Weighted cluster bounds for the extended Hubbard model of polyfuran

An infinite chain of C4H2O units is modelled by one π orbital on each of the sites A, B, C, D (carbon); E (two-coordinate oxygen). Each cell's bonds, with the far end's cell offset in brackets, are of four types:
  α: A–B, C–D, with t = 2.6
  β: B–C, with t = 2.2
  γ: D–A(1), with t = 2.2
  δ: A–E, D–E, with t = 1.8
Coordination numbers are 3 for A and D, and 2 for B, C and E.

  H = Σ_bonds [−t T_ij + V q_i q_j] + Σ_sites [(U/2) q_i² + ε q_i],

with T_ij = Σ_σ (c†_iσ c_jσ + h.c.) and q_i = n_i − Z_i. Here V = 4 and U = 10; ε = 0, Z = 1 on A, B, C and D; ε = −2, Z = 2 on E. Energies are in eV. There are n = 6/5 electrons per site, or 6 per cell, and e is the ground-state energy per site. How well do clusters of 2 to 7 sites bound e from below?

Bounds are rounded outwards (lower ones down, upper ones up), and levels are rounded down unless marked “about”. Unless stated otherwise, gaps and percentages come from the printed numbers.

Single bonds. Sharing each site's terms equally among its bonds writes H − μ Σ q_i, with μ = 7, as a sum of two-site operators h.
  α, 2 per cell (1 = A, 2 = B): h = −2.6 T_12 + 4 q_1 q_2 + (5/3) q_1² + 2.5 q_2² − (7/3) q_1 − 3.5 q_2. With N = 0 to 4 electrons the lowest levels are 14, 5 − 0.2√194 ≥ 2.2143, −5.2427, −3.4387 and 7/3.
  β, 1 per cell (1 = B, 2 = C): h = −2.2 T_12 + 4 q_1 q_2 + 2.5(q_1² + q_2²) − 3.5(q_1 + q_2). The levels are 16, 3.8, 0.5 − 0.1√1961 ≥ −3.9284, −3.2 and 2.
  γ, 1 per cell (1 = D, 2 = A): h = −2.2 T_12 + 4 q_1 q_2 + (5/3)(q_1² + q_2²) − (7/3)(q_1 + q_2). The levels are 12, 1.8, −4.7460, −43/15 and 8/3.
  δ, 2 per cell (1 = A, 2 = E): h = −1.8 T_12 + 4 q_1 q_2 + (5/3) q_1² + 2.5 q_2² − (7/3) q_1 − 4.5 q_2. The levels are 31, 17 − 0.2√181 ≥ 14.3092, 2.3241, −0.9784 and −2/3.
A cell has ⟨Σ q_i⟩ = 0, so e ≥ [2 × (−5.2427) − 3.9284 − 4.746 + 2 × (−0.9784)]/5 ≥ −4.2234.

Upper bounds come from trial states. Uncorrelated sites, filled at random so as to minimize just the on-site terms, have energy 0. A Hartree–Fock state (local spins up to 0.27, hardly any net spin) gives e ≤ −1.4222. Matrix-product states of bond dimension 16, 40 and 100 give e ≤ −1.6515, −1.6581 and −1.6584. A gap is the distance from a lower bound to −1.6584, relative to the energy 1.6584 gained over the uncorrelated sites.

Anderson's clusters. Averaging a ground state over the lattice's symmetries keeps its energy and gives equivalent terms equal means. The equivalent sites are A ~ D and B ~ C. So if a cluster operator h has the same total coefficient, for each type of term, as one cell of H − μ Σ q_i, then 5e = ⟨h⟩, which is at least the lowest level λ of h over all sectors of particle number and Sᶻ. Each bound has its own best μ, and a cluster's means refer to a mixture of the lowest states of h with the right density. Several clusters (I, II, …) may share h, and then their λ add. In equal sharing, each of them counts once for every symmetric copy that it has per cell. The table gives the lower bound on e when each total is shared equally, and when the shares are optimized. Sites are named by position, so B1 is site B of cell 1.
row | sites | shape | bonds | largest sector | equal weights | optimized | gap | seconds
(a) | A0 B0 C0; D0 E0 A1; C0 D0 A1 | path; path; path | 1α 1β; 1γ 1δ; 1α 1γ | 9 | −2.8001 | −2.4198 | 46% | 0.3
(b) | A0 B0 C0; D0 E0 A1; A0 D0 E0 | path; path; path | 1α 1β; 1γ 1δ; 2δ | 9 | −3.3137 | −2.7078 | 63% | 0.2
(c) | C0 D0 E0 A1; A0 B0 C0 D0; A0 B0 D0 E0 | star; path; path | 1α 1γ 1δ; 2α 1β; 1α 2δ | 36 | −2.7131 | −1.9999 | 21% | 0.5
(d) | B0 C0 D0 E0 A1; A0 B0 C0 D0 E0 | tree; 5-ring | 1α 1β 1γ 1δ; 2α 1β 2δ | 100 | −2.3142 | −1.9767 | 19% | 0.6
(e) | A0 B0 C0 D0 E0 A1 | 5-ring, one dangling site | 2α 1β 1γ 2δ | 400 | −1.9725 | −1.7756 | 7.1% | 0.5
(f) | A0 B0 C0 D0 E0 A1 B1 | 5-ring, two dangling sites | 3α 1β 1γ 2δ | 1225 | −1.9411 | −1.7666 | 6.5% | 2
(g) | D0 A1 B1 C1 D1 E1 A2 | 5-ring, two dangling sites | 2α 1β 2γ 2δ | 1225 | −1.9600 | −1.7563 | 5.9% | 0.9
Optimized, (e) with 6 sites beats every equal-weight row.

Number the sites as listed, from 1. Row (b) has bonds α 12, β 23 in I, γ 13, δ 12 in II and δ 13 23 in III. Its optimized weights, at μ = 1.25, round to
  h on I = −5.2 T_12 − 2.2 T_23 + 3.87 q_1² + 9.56 q_2² + 0.44 q_3² + 8 q_1 q_2 + 4 q_2 q_3 − 2.81 q_1 − 2.74 q_2 + 0.24 q_3.
  h on II = −2.2 T_13 − 2.26 T_12 + 5.27 q_1² + 0.75 q_3² + 1.21 q_2² + 4 q_1 q_3 + 2.96 q_1 q_2 − 1.41 q_2 − 0.45 q_1 + 0.49 q_3.
  h on III = −1.34(T_13 + T_23)/2 + 0.11(q_1² + q_2²)/2 + 3.79 q_3² + 5.04(q_1 q_3 + q_2 q_3)/2 − 1.84 q_3 + 0.27(q_1 + q_2)/2.
With 0, 1, 2, … electrons the lowest levels are about 31.18, 4.43, −8.743, −8.740, −8.733, −0.76, 20.56 on I; 23.56, 6.94, −1.69, −3.55, −4.346, −0.23, 10.06 on II; 28.76, 10.44, −0.37, −0.38, −0.454, −0.445, 0.38 on III. The proved minima give e ≥ [−8.7427 − 4.3459 − 0.4544]/5 = −2.7086. A separate certificate, not shown, has less rounded coefficients, and its own minima over all particle numbers give −2.7078.

Row (e) has bonds α 12 34, β 23, γ 46, δ 15 45. Its optimized weights, at μ = 0.49, round to
  h = −1.08 T_12 − 4.12 T_34 − 2.2 T_23 − 2.2 T_46 − 1.26 T_15 − 2.34 T_45 + 0.59 q_1² + 9.14 q_4² + 0.27 q_6² + 4.07 q_2² + 5.93 q_3² + 5 q_5² + 2.17 q_1 q_2 + 5.83 q_3 q_4 + 4 q_2 q_3 + 4 q_4 q_6 + 1.25 q_1 q_5 + 6.75 q_4 q_5 − 2.49 q_5 − 0.16 q_1 − 0.64 q_4 − 0.18 q_6 − 0.38 q_2 − 0.6 q_3.
The levels are about 78.94, 44.15, 22.26, 8.75, −0.53, −6.56, −8.880, −8.878, −8.876, −6.71, −0.50, 12.39, 34.04. The proved minimum gives e ≥ −8.8798/5 ≥ −1.7760. A separate certificate with less rounded coefficients gives −1.7756.

Row (g) has bonds α 23 45, β 34, γ 12 57, δ 26 56. In its certificate, at μ = 1, h is the sum over rows of the coefficient times the average of the operators.
operators | equal share | mean at equal shares (uncertified) | optimized coefficient, rounded
q_i² on A and D, total 10:
  q_1², q_7² | 1/2 | 0.06 | 0.73
  q_2², q_5² | 1/2 | 0.41 | 9.27
q_i on A and D, total −2:
  q_1, q_7 | 1/2 | 0.001 | −0.81
  q_2, q_5 | 1/2 | −0.001 | −1.19
The terms that leave no choice add −5.2(T_23 + T_45)/2 − 2.2 T_34 − 2.2(T_12 + T_57)/2 − 3.6(T_26 + T_56)/2 + 10(q_3² + q_4²)/2 + 5 q_6² + 8(q_2 q_3 + q_4 q_5)/2 + 4 q_3 q_4 + 4(q_1 q_2 + q_5 q_7)/2 + 8(q_2 q_6 + q_5 q_6)/2 − 3 q_6 − 2(q_3 + q_4)/2.
The levels are about 82.00, 55.08, 34.94, 19.36, 7.15, −1.21, −7.09, −8.04, −8.781, −8.782, −8.55, −3.52, 4.46, 16.53, 32.00. The proved minimum gives e ≥ −8.7823/5 ≥ −1.7565. A separate certificate with less rounded coefficients gives −1.7563. Equal weights let ⟨q_2²⟩ exceed ⟨q_1²⟩ by 0.35, and the optimum brings both to about 0.37.

Reweighting (g) gains 0.2037, or 68% of its gap at equal weights. By the unrounded bounds of separate runs, reweighting only q_i² gives over 99% of that gain and only q_i gives under 1%.

The gap 0.0979 of (g) splits among the terms of H by the difference of their uncertified means:
term | coefficient per site | mean in the bound | in the best trial state | part of the gap
T_ij on α bonds | −1.04 | 1.37517 | 1.51805 | −0.1486
T_ij on β bonds | −0.44 | 1.00523 | 0.77281 | 0.1023
T_ij on γ bonds | −0.44 | 1.02615 | 0.59743 | 0.1886
T_ij on δ bonds | −0.72 | 0.47633 | 0.48830 | −0.0086
q_i² on A and D | 2 | 0.36689 | 0.33559 | −0.0626
q_i² on B and C | 2 | 0.35322 | 0.32560 | −0.0552
q_i² on E | 1 | 0.10048 | 0.10774 | 0.0073
q_i q_j on α bonds | 1.6 | −0.21859 | −0.22819 | −0.0154
q_i q_j on β bonds | 0.8 | −0.15363 | −0.10850 | 0.0361
q_i q_j on γ bonds | 0.8 | −0.16117 | −0.08559 | 0.0605
q_i q_j on δ bonds | 1.6 | −0.04228 | −0.04804 | −0.0092
q_i on E | −0.4 | −0.09795 | −0.10481 | 0.0027

Result: −1.7563 ≤ e ≤ −1.6584 eV, a gap of 5.9%. The lower bound comes from the separate certificate for row (g). The best mean-field energy found, −1.4222, is too high by 0.2362 to 0.3341.